Temple's inequality for a sextic potential in two dimensions

(a) A particle in two dimensions has H = −∇² + V with V = r⁶/4 + r⁴ + 2r² (ħ²/2m = 1). E₀ is its lowest energy with angular momentum ℓ = 1. Enclose E₀ from the mean and variance of H in simple states, with a proved bound on the next level.
(b) As in (a), with V = r⁶/4 + 2r⁴ + 2r².
(c) As in (a), with V = r⁶/4 + 9r⁴ + 2r².

Bounds are rounded outwards (lower ones down, upper ones up), and energy variances are rounded up. Gaps and percentages come from the rounded numbers as printed.

(a) Writing ψ = re^(iθ)f(r) makes f a radial function in 4 dimensions, with ∇²f = f″ + 3f′/r and weight r³.

Let E₁ be the next level in this sector. The harmonic potential V₀ = 25r²/4 has levels eₙ = (5/2)(4n + 4). Since
  V − V₀ + 10/3 = r⁶/4 + r⁴ − 17r²/4 + 10/3 = (1/4)r²(r² − 3/2)² + (7/4)(r² − 11/8)² + 19/768 ≥ 0
min–max gives E₁ ≥ 20 − 10/3 = 50/3.

If E₁ ≥ ρ, then (H − E₀)(H − ρ) ≥ 0, so a state of mean energy η < ρ and variance σ² gives Temple's bounds η − σ²/(ρ − η) ≤ E₀ ≤ η. Take ρ = 50/3.

For f = φ = e^(−5r²/4), (H − 10)f = (r⁶/4 + r⁴ − 17r²/4)φ. Averaging over the normalized φ², ⟨rⁿ⁺²⟩/⟨rⁿ⟩ = (n + 4)/5, so ⟨r²⟩ = 4/5, ⟨r⁴⟩ = 24/25, ⟨r⁶⟩ = 192/125, ⟨r⁸⟩ = 384/125, ⟨r¹⁰⟩ = 4608/625 and ⟨r¹²⟩ = 64512/3125. Then
  (f, (H − 10)f) = ⟨r⁶/4 + r⁴ − 17r²/4⟩ = 48/125 + 24/25 − 17/5 = −257/125
  ‖(H − 10)f‖² = ⟨r¹²/16 + r¹⁰/2 − 9r⁸/8 − 17r⁶/2 + 289r⁴/16⟩ = 4032/3125 + 2304/625 − 432/125 − 1632/125 + 867/50 = 36279/6250
so η = 10 − 257/125 = 993/125 and σ² = 36279/6250 − (257/125)² < 1.58. Thus E₀ ≥ 993/125 − 1.58/(50/3 − 993/125) > 7.762.

So 7.762 ≤ E₀ ≤ 7.944, a gap of 2.3% of the height above the bottom of the well. Numerically (uncertified) E₀ ≈ 7.8788. On the same scale the lower bound misses it by 1.5%, and the upper by 0.83%. Weinstein's η − σ, which is first order in σ, gives only E₀ ≥ 6.687 for this state.

(b) The harmonic potential V₀ = 9r² has levels eₙ = 3(4n + 4). Since
  V − V₀ + 26/5 = r⁶/4 + 2r⁴ − 7r² + 26/5 = (r² − 4/3)²(r²/4 + 19/24) + (15/8)(r² − 64/45)² ≥ 0
min–max gives E₁ ≥ 24 − 26/5 = 94/5.

Take ρ = 94/5.

For f = φ = e^(−3r²/2), (H − 12)f = (r⁶/4 + 2r⁴ − 7r²)φ. Averaging over the normalized φ², ⟨rⁿ⁺²⟩/⟨rⁿ⟩ = (n + 4)/6, so ⟨r²⟩ = 2/3, ⟨r⁴⟩ = 2/3, ⟨r⁶⟩ = 8/9, ⟨r⁸⟩ = 40/27, ⟨r¹⁰⟩ = 80/27 and ⟨r¹²⟩ = 560/81. Then
  (f, (H − 12)f) = ⟨r⁶/4 + 2r⁴ − 7r²⟩ = 2/9 + 4/3 − 14/3 = −28/9
  ‖(H − 12)f‖² = ⟨r¹²/16 + r¹⁰ + r⁸/2 − 28r⁶ + 49r⁴⟩ = 35/81 + 80/27 + 20/27 − 224/9 + 98/3 = 965/81
so η = 12 − 28/9 = 80/9 and σ² = 965/81 − (28/9)² = 181/81. Thus E₀ ≥ 80/9 − (181/81)/(94/5 − 80/9) = 34775/4014 > 8.663.

So 8.663 ≤ E₀ ≤ 8.889, a gap of 2.6% of the height above the bottom of the well. Numerically (uncertified) E₀ ≈ 8.7626. On the same scale the lower bound misses it by 1.1%, and the upper by 1.4%. Weinstein's η − σ, which is first order in σ, gives only E₀ ≥ 7.394 for this state.

(c) The harmonic potential V₀ = 16r² has levels eₙ = 4(4n + 4). Since
  V − V₀ + 11/2 = r⁶/4 + 9r⁴ − 14r² + 11/2 = (98/11)(r² − 11/14)² + r⁶/4 + r⁴/11 ≥ 0
min–max gives E₁ ≥ 32 − 11/2 = 53/2.

Take ρ = 53/2.

For f = φ = e^(−2r²), (H − 16)f = (r⁶/4 + 9r⁴ − 14r²)φ. Averaging over the normalized φ², ⟨rⁿ⁺²⟩/⟨rⁿ⟩ = (n + 4)/8, so ⟨r²⟩ = 1/2, ⟨r⁴⟩ = 3/8, ⟨r⁶⟩ = 3/8, ⟨r⁸⟩ = 15/32, ⟨r¹⁰⟩ = 45/64 and ⟨r¹²⟩ = 315/256. Then
  (f, (H − 16)f) = ⟨r⁶/4 + 9r⁴ − 14r²⟩ = 3/32 + 27/8 − 7 = −113/32
  ‖(H − 16)f‖² = ⟨r¹²/16 + 9r¹⁰/2 + 74r⁸ − 252r⁶ + 196r⁴⟩ = 315/4096 + 405/128 + 555/16 − 189/2 + 147/2 = 69339/4096
so η = 16 − 113/32 = 399/32 and σ² = 69339/4096 − (113/32)² < 4.46. Thus E₀ ≥ 399/32 − 4.46/(53/2 − 399/32) > 12.15.

So 12.15 ≤ E₀ ≤ 12.47, a gap of 2.6% of the height above the bottom of the well. Numerically (uncertified) E₀ ≈ 12.364. On the same scale the lower bound misses it by 1.7%, and the upper by 0.86%. Weinstein's η − σ, which is first order in σ, gives only E₀ ≥ 10.35 for this state.